13 repelling beads joined by 21 springs

Classical beads a to m move in three dimensions. Each of the springs ab, ac, am, bc, bk, bl, cd, ce, de, di, dj, ef, eg, fg, fl, fm, gh, hi, ij, il, jk has the energy r²/2, and each of the 78 pairs of beads adds 1/r², r being their distance. Springs can cross. Enclose the lowest energy E₀.

Bounds are rounded outwards (lower ones down, upper ones up), the best c down, and energies in other dimensions up. Gaps come from the printed bounds.

For any w > 0, 1/r² ≥ m(w) − wr²/2 with m = √(2w), and equality at w = 2/r⁴. Giving each pair a weight w leaves Σ m(w) plus a quadratic form in the positions, with the matrix Ω = L − L(w), where L is the springs' graph Laplacian and L(w) that of the weights. So Ω ⪰ 0 proves E₀ ≥ Σ m(w).

Equal weights. The degrees are 3, 4, 4, 4, 4, 4, 3, 2, 4, 3, 2, 3, 2, and det(λ − L) = λ(λ − 1)²(λ − 2)(λ − 4)(λ − 5)²(λ² − 8λ + 13)³. Its lowest nonzero root, 1, must cover the eigenvalue 13w of L(w), so w = 0.07692 (rounded down) and E₀ ≥ 30.59.

Paths. There are 21, 39, 15, 3 pairs at graph distances D = 1, 2, 3, 4. Try w = c/D⁴. By Cauchy–Schwarz a pair's r² is at most D times the sum of r² along a shortest path, so it loads each spring there by c/D³, shared equally among such paths. The loads, divided by c, are
bl fl il: 1 + 5/8 + 3/27 + (1/2)/64 = 1.7439
bk fm hi: 1 + 4/8 + 3/27 + (3/4)/64 = 1.6228
cd ce de: 1 + 4/8 + 2/27 + (1/2)/64 = 1.5819
bc di ef: 1 + 4/8 + 1/27 + (1/4)/64 = 1.5409
ac am dj eg gh jk: 1 + 3/8 + 2/27 + (3/4)/64 = 1.4608
ab fg ij: 1 + 3/8 + 2/27 + (1/2)/64 = 1.4569
Loads up to 1 keep Ω ⪰ 0, so c ≈ 0.5734. The unrounded c gives m ≈ 1.0709, 0.2677, 0.1190, 0.0669 and E₀ ≥ 34.91. Testing Ω directly allows c = 0.7157, for 39.00.

Free weights. E is convex in the Gram matrix of the beads, so its minimum in 12 dimensions is easy to find, and its unrounded distances give the best w, here rounded down.
pairs | D | r | w | m
ab fg ij | 1 | 1.346 | 0.609 | 1.10363
ac dj eg | 1 | 1.347 | 0.607 | 1.10182
am gh jk | 1 | 1.369 | 0.569 | 1.06677
bc di ef | 1 | 1.354 | 0.595 | 1.09087
bk fm hi | 1 | 1.429 | 0.479 | 0.97877
bl fl il | 1 | 1.484 | 0.411 | 0.90664
cd ce de | 1 | 1.382 | 0.548 | 1.04690
ad cg ej | 2 | 2.623 | 0.0422 | 0.29052
ae cj dg | 2 | 2.268 | 0.0755 | 0.38859
af bj gi | 2 | 2.091 | 0.104 | 0.45607
ak gm hj | 2 | 2.711 | 0.037 | 0.27203
al gl jl | 2 | 2.171 | 0.0899 | 0.42403
bd cf ei | 2 | 2.013 | 0.121 | 0.49193
be ci df | 2 | 2.343 | 0.0663 | 0.36414
bf bi fi | 2 | 2.309 | 0.0703 | 0.37497
bm fh ik | 2 | 2.312 | 0.0699 | 0.37390
ck dh em | 2 | 2.252 | 0.0777 | 0.39421
cl dl el | 2 | 1.993 | 0.126 | 0.50200
cm dk eh | 2 | 2.168 | 0.0904 | 0.42521
hl kl lm | 2 | 2.250 | 0.078 | 0.39497
ag aj gj | 3 | 3.227 | 0.0184 | 0.19183
ai bg fj | 3 | 3.195 | 0.0192 | 0.19596
bh fk im | 3 | 3.435 | 0.0143 | 0.16912
ch dm ek | 3 | 3.165 | 0.0199 | 0.19950
hk hm km | 3 | 3.722 | 0.0104 | 0.14422
ah gk jm | 4 | 3.955 | 0.00817 | 0.12783
Ω has the diagonal 0.802, 1.371, 1.083, 1.083, 1.083, 1.371, 0.802, 0.536, 1.371, 0.802, 0.536, 0.885, 0.536, and exact elimination finds only the positive pivots 0.802, 1.18, 0.589, 0.844, 0.279, 1.15, 0.245, 0.203, 0.457, 0.02, 0.005, 0.005. So E₀ ≥ 40.429. Weights of 14 digits (0.01 s) give 40.462682, and with the best of 150 descents in 3D,
40.462682 ≤ E₀ ≤ 40.462683.

Relative to the upper bound, the gap is 24% with equal weights, 14% with paths, 3.6% with the best c and under 0.0001% with free weights. The relaxed optimum spans 3 dimensions (numerically), with Σx² = 15.8, 15.8, 3.78 along its principal axes. The best energies found in 1D (82.3130) and in 2D (43.8460) obey the same bound.